15 + 3 unequal charges on the sphere S² with the Yukawa repulsion exp(−2r)/r

18 classical particles lie on the unit sphere in ℝ³: 15 of kind A with charge q = 1 and 3 of kind B with charge q = 6. A pair at chord distance r has the energy qq′ times exp(−2r)/r. Enclose the lowest total energy E₀.

Bounds are rounded outwards (lower ones down, upper ones up). Unless stated otherwise, gaps come from the printed bounds.

Write exp(−2r)/r as f(t), with t = x·y = 1 − r²/2. The zonal polynomials of S² are P₁ = t, P₂ = (3t² − 1)/2, P₃ = (5t³ − 3t)/2, P₄ = (35t⁴ − 30t² + 3)/8, … By the addition theorem, Σ_ij z_i z_j P_k(t_ij) ≥ 0 for any weights z.

First take z = q. Then any h = Σ c_k P_k ≤ f with c₁, c₂, … ≥ 0 gives E₀ ≥ [1089c₀ − 123h(1)]/2, as Σq = 33 and Σq² = 123. That is the Delsarte–Yudin problem for M = 363/41 ≈ 8.854 equal particles. If their low multipoles vanished, a particle's partners would have Σ t^j = M⟨t^j⟩ − 1, with the uniform average ⟨t^j⟩, that is −1, 1.9512, −1, 0.7707, … The best h of degree m touches f at the nodes t of their Gauss or Radau rule, with weights w, and proves 61.5 Σ w f. The table uses the unrounded t and w.
m | t (w) | f(t) | lower bound
1 | −0.127 (7.85) | 0.03305 | 15.9
2 | −1 (1.84), 0.139 (6.02) | 0.009158, 0.05521 | 21.46
3 | −0.694 (3.29), 0.282 (4.56) | 0.01368, 0.07600 | 24.08

A single h touches f at the same t for all pairs, whatever their charges. Instead give pairs of the kinds a and b their own h_ab = c_ab + Σ G_k[a, b] P_k ≤ f. If the matrices G_k are positive semidefinite, each multipole term T_k = ½ Σ_ij q_i q_j G_k[a_i, a_j] P_k(t_ij) is nonnegative, and E is a constant plus Σ_pairs qq′(f − h_ab) + Σ T_k. A certificate of degree 4, checked in interval arithmetic, is
h_AA = 0.11243 + 0.2355 P₁ + 0.2183 P₂ + 0.1507 P₃ + 0.0645 P₄
h_AB = 0.09065 + 0.1538 P₁ + 0.1093 P₂ + 0.0482 P₃ + 0.011 P₄
h_BB = 0.06839 + 0.1005 P₁ + 0.0548 P₂ + 0.0155 P₃ + 0.0019 P₄
The G_k pass an exact positivity test, with determinants 1.3×10⁻⁵, 1.6×10⁻⁵, 1.3×10⁻⁵, 1.6×10⁻⁶. The constant is qq′c_ab for each pair, less ½q² Σ_k G_k[a, a] for each particle:
E₀ ≥ 105 × 0.11243 + 270 × 0.09065 + 108 × 0.06839 − 7.5 × 0.669 − 54 × 0.1727 = 29.32347.

Semidefinite programs give the best certificates. The middle columns are the dual optimum's nearest shell with at least 0.05 partners, as t (partners), and are uncertified.
degree | A around A | A around B | B around B | lower bound | seconds
1 | 0.033 (14) | −0.118 (15) | −0.286 (2) | 16.4 | 0.05
2 | 0.363 (11.46) | 0.148 (10.31) | −0.119 (2) | 22.99 | 0.1
4 | 0.672 (5.72) | 0.317 (8.55) | −0.065 (1.36) | 29.34 | 0.2
5 | 0.711 (4.48) | 0.374 (8.22) | −0.083 (0.99) | 30.325 | 0.3
7 | 0.738 (3.37) | 0.438 (7.54) | −0.5 (2) | 31.070 | 0.2
12 | 0.74 (3.34) | 0.437 (7.55) | −0.5 (2) | 31.078 | 0.4
20 | 0.741 (3.32) | 0.437 (7.55) | −0.5 (2) | 31.082 | 0.96

The best of 800 numerical descents (point group D3h) has its nearest pairs in these ranges (up to four in a row).
pairs | t (partners) | energy of all such pairs
A around A | 0.75 to 0.72 (3.2), 0.27 to 0.21 (2.4), 0.15 to 0.14 (1.2), −0.38 to −0.43 (4) | 10.796
A around B | 0.5 (2), 0.43 to 0.38 (6), −0.21 (4), −0.75 (2) | 18.443
B around B | −0.5 (2) | 1.952
So 31.082 ≤ E₀ ≤ 31.191. Relative to the upper bound, the gap is 23% with a single h of degree 3, and with matrices 47% at degree 1, 26% at 2, 5.9% at 4, 2.8% at 5, 0.39% at 7, 0.36% at 12 and 0.35% at 20.

From unrounded values, the last gap comes from f − h on AB pairs (34%), T₆ (14%), T₄ (13%), T₃ (11%) and other terms, each no larger (28% in all). In the degree-20 certificate, the top eigenvectors of G₁, G₂, …, times the charges, weight a B 3.56, 2.64, 1.57, 0.47, −0.52, −1.37, −1.71 times as much as an A, against the charge ratio 6.